The minimal polynomial of four Pauli strings on two qubits

Each site has a spin ½ with Pauli matrices X, Y, Z, and a string is a product of these. Without writing a matrix, find the lowest eigenvalue E₀ of
  (a) H = −Z₁ − X₁X₂ + X₁Z₂ − Z₁Y₂
  (b) H = 4Z₁ − X₁X₂ + 2X₁Z₂ − 2Z₁Y₂
  (c) H = 2Z₁ − X₁X₂ + X₁Z₂ + 2Z₁Y₂
  (d) H = −3Z₁ − 2X₁X₂ − X₁Z₂ + 4Z₁Y₂

(a) In H², only commuting pairs leave cross terms:
  2(−Z₁)(−Z₁Y₂) = 2Y₂
  2(−X₁X₂)(−Z₁Y₂) = 2Y₁Z₂
  2(X₁Z₂)(−Z₁Y₂) = 2Y₁X₂
Multiplying on,
  H² = 4 + 2Y₁X₂ + 2Y₁Z₂ + 2Y₂
  H³ = −6Z₁ − 6X₁X₂ + 6X₁Z₂ − 10Z₁Y₂
  H⁴ = 28 + 16Y₁X₂ + 16Y₁Z₂ + 16Y₂

Try H⁴ = a + bH + cH² + dH³. Four of the coefficients require
  Y₁X₂: 2c = 16
  constant: a + 4c = 28
  Z₁: −b − 6d = 0
  Z₁Y₂: −b − 10d = 0
The only solution is a = −4, b = 0, c = 8, d = 0, and it fits every string. No lower degree works, so the eigenvalues are exactly the roots of x⁴ − 8x² + 4 = (x² − 2x − 2)(x² + 2x − 2). The factor x² + 2x − 2 first vanishes at −1 − √3 ≈ −2.73 and x² − 2x − 2 first vanishes at 1 − √3 ≈ −0.73. The lowest root is −1 − √3 ≈ −2.7321.

Dividing out that root leaves q(x) = x³ + (−1 − √3)x² + (−4 + 2√3)x − 2 + 2√3, with q(E₀) = −24 − 8√3, and the projector on the lowest level is
  q(H)/q(E₀) = (1/4)[1 + (√3/3)Z₁ + (√3/3)X₁X₂ − (√3/3)X₁Z₂ + Z₁Y₂ + (√3/3)Y₁X₂ + (√3/3)Y₁Z₂ + (√3/3)Y₂].
Its trace is 4·(1/4) = 1, the number of ground states, and each coefficient in the bracket is that string's mean over them. As a check, ⟨H⟩ = −√3/3 − √3/3 − √3/3 − 1 = −1 − √3.

(b) The cross terms are
  2(4Z₁)(−2Z₁Y₂) = −16Y₂
  2(−X₁X₂)(−2Z₁Y₂) = 4Y₁Z₂
  2(2X₁Z₂)(−2Z₁Y₂) = 8Y₁X₂
Multiplying on,
  H² = 25 + 8Y₁X₂ + 4Y₁Z₂ − 16Y₂
  H³ = 132Z₁ − 33X₁X₂ + 66X₁Z₂ − 134Z₁Y₂
  H⁴ = 961 + 400Y₁X₂ + 200Y₁Z₂ − 800Y₂

Try H⁴ = a + bH + cH² + dH³. Four of the coefficients require
  Y₁X₂: 8c = 400
  constant: a + 25c = 961
  Z₁: 4b + 132d = 0
  Z₁Y₂: −2b − 134d = 0
The only solution is a = −289, b = 0, c = 50, d = 0, which fits every string and gives x⁴ − 50x² + 289 = (x² − 4x − 17)(x² + 4x − 17). The factor x² + 4x − 17 first vanishes at −2 − √21 ≈ −6.58 and x² − 4x − 17 first vanishes at 2 − √21 ≈ −2.58. The lowest root is −2 − √21 ≈ −6.5826.

Now q(x) = x³ + (−2 − √21)x² + (−25 + 4√21)x − 34 + 17√21, with q(E₀) = −336 − 32√21, and
  q(H)/q(E₀) = (1/4)[1 − (4√21/21)Z₁ + (√21/21)X₁X₂ − (2√21/21)X₁Z₂ + Z₁Y₂ + (2√21/21)Y₁X₂ + (√21/21)Y₁Z₂ − (4√21/21)Y₂].
Its trace is 4·(1/4) = 1. As a check, ⟨H⟩ = 4·(−4√21/21) − √21/21 + 2·(−2√21/21) − 2 = −2 − √21.

(c) The cross terms are
  2(2Z₁)(2Z₁Y₂) = 8Y₂
  2(−X₁X₂)(2Z₁Y₂) = −4Y₁Z₂
  2(X₁Z₂)(2Z₁Y₂) = −4Y₁X₂
Multiplying on,
  H² = 10 − 4Y₁X₂ − 4Y₁Z₂ + 8Y₂
  H³ = 36Z₁ − 18X₁X₂ + 18X₁Z₂ + 44Z₁Y₂
  H⁴ = 196 − 80Y₁X₂ − 80Y₁Z₂ + 160Y₂

Try H⁴ = a + bH + cH² + dH³. Four of the coefficients require
  Y₁X₂: −4c = −80
  constant: a + 10c = 196
  Z₁: 2b + 36d = 0
  Z₁Y₂: 2b + 44d = 0
The only solution is a = −4, b = 0, c = 20, d = 0, which fits every string and gives x⁴ − 20x² + 4 = (x² − 4x − 2)(x² + 4x − 2). The factor x² + 4x − 2 first vanishes at −2 − √6 ≈ −4.45 and x² − 4x − 2 first vanishes at 2 − √6 ≈ −0.45. The lowest root is −2 − √6 ≈ −4.4495.

Now q(x) = x³ + (−2 − √6)x² + (−10 + 4√6)x − 4 + 2√6, with q(E₀) = −96 − 32√6, and
  q(H)/q(E₀) = (1/4)[1 − (√6/3)Z₁ + (√6/6)X₁X₂ − (√6/6)X₁Z₂ − Z₁Y₂ − (√6/6)Y₁X₂ − (√6/6)Y₁Z₂ + (√6/3)Y₂].
Its trace is 4·(1/4) = 1. As a check, ⟨H⟩ = 2·(−√6/3) − √6/6 − √6/6 + 2·(−1) = −2 − √6.

(d) The cross terms are
  2(−3Z₁)(4Z₁Y₂) = −24Y₂
  2(−2X₁X₂)(4Z₁Y₂) = −16Y₁Z₂
  2(−X₁Z₂)(4Z₁Y₂) = 8Y₁X₂
Multiplying on,
  H² = 30 + 8Y₁X₂ − 16Y₁Z₂ − 24Y₂
  H³ = −186Z₁ − 124X₁X₂ − 62X₁Z₂ + 232Z₁Y₂
  H⁴ = 1796 + 480Y₁X₂ − 960Y₁Z₂ − 1440Y₂

Try H⁴ = a + bH + cH² + dH³. Four of the coefficients require
  Y₁X₂: 8c = 480
  constant: a + 30c = 1796
  Z₁: −3b − 186d = 0
  Z₁Y₂: 4b + 232d = 0
The only solution is a = −4, b = 0, c = 60, d = 0, which fits every string and gives x⁴ − 60x² + 4 = (x² − 8x + 2)(x² + 8x + 2). The factor x² + 8x + 2 first vanishes at −4 − √14 ≈ −7.74 and x² − 8x + 2 first vanishes at 4 − √14 ≈ 0.26. The lowest root is −4 − √14 ≈ −7.7417.

Now q(x) = x³ + (−4 − √14)x² + (−30 + 8√14)x + 8 − 2√14, with q(E₀) = −448 − 128√14, and
  q(H)/q(E₀) = (1/4)[1 + (3√14/14)Z₁ + (√14/7)X₁X₂ + (√14/14)X₁Z₂ − Z₁Y₂ + (√14/14)Y₁X₂ − (√14/7)Y₁Z₂ − (3√14/14)Y₂].
Its trace is 4·(1/4) = 1. As a check, ⟨H⟩ = −3·(3√14/14) − 2·(√14/7) − √14/14 + 4·(−1) = −4 − √14.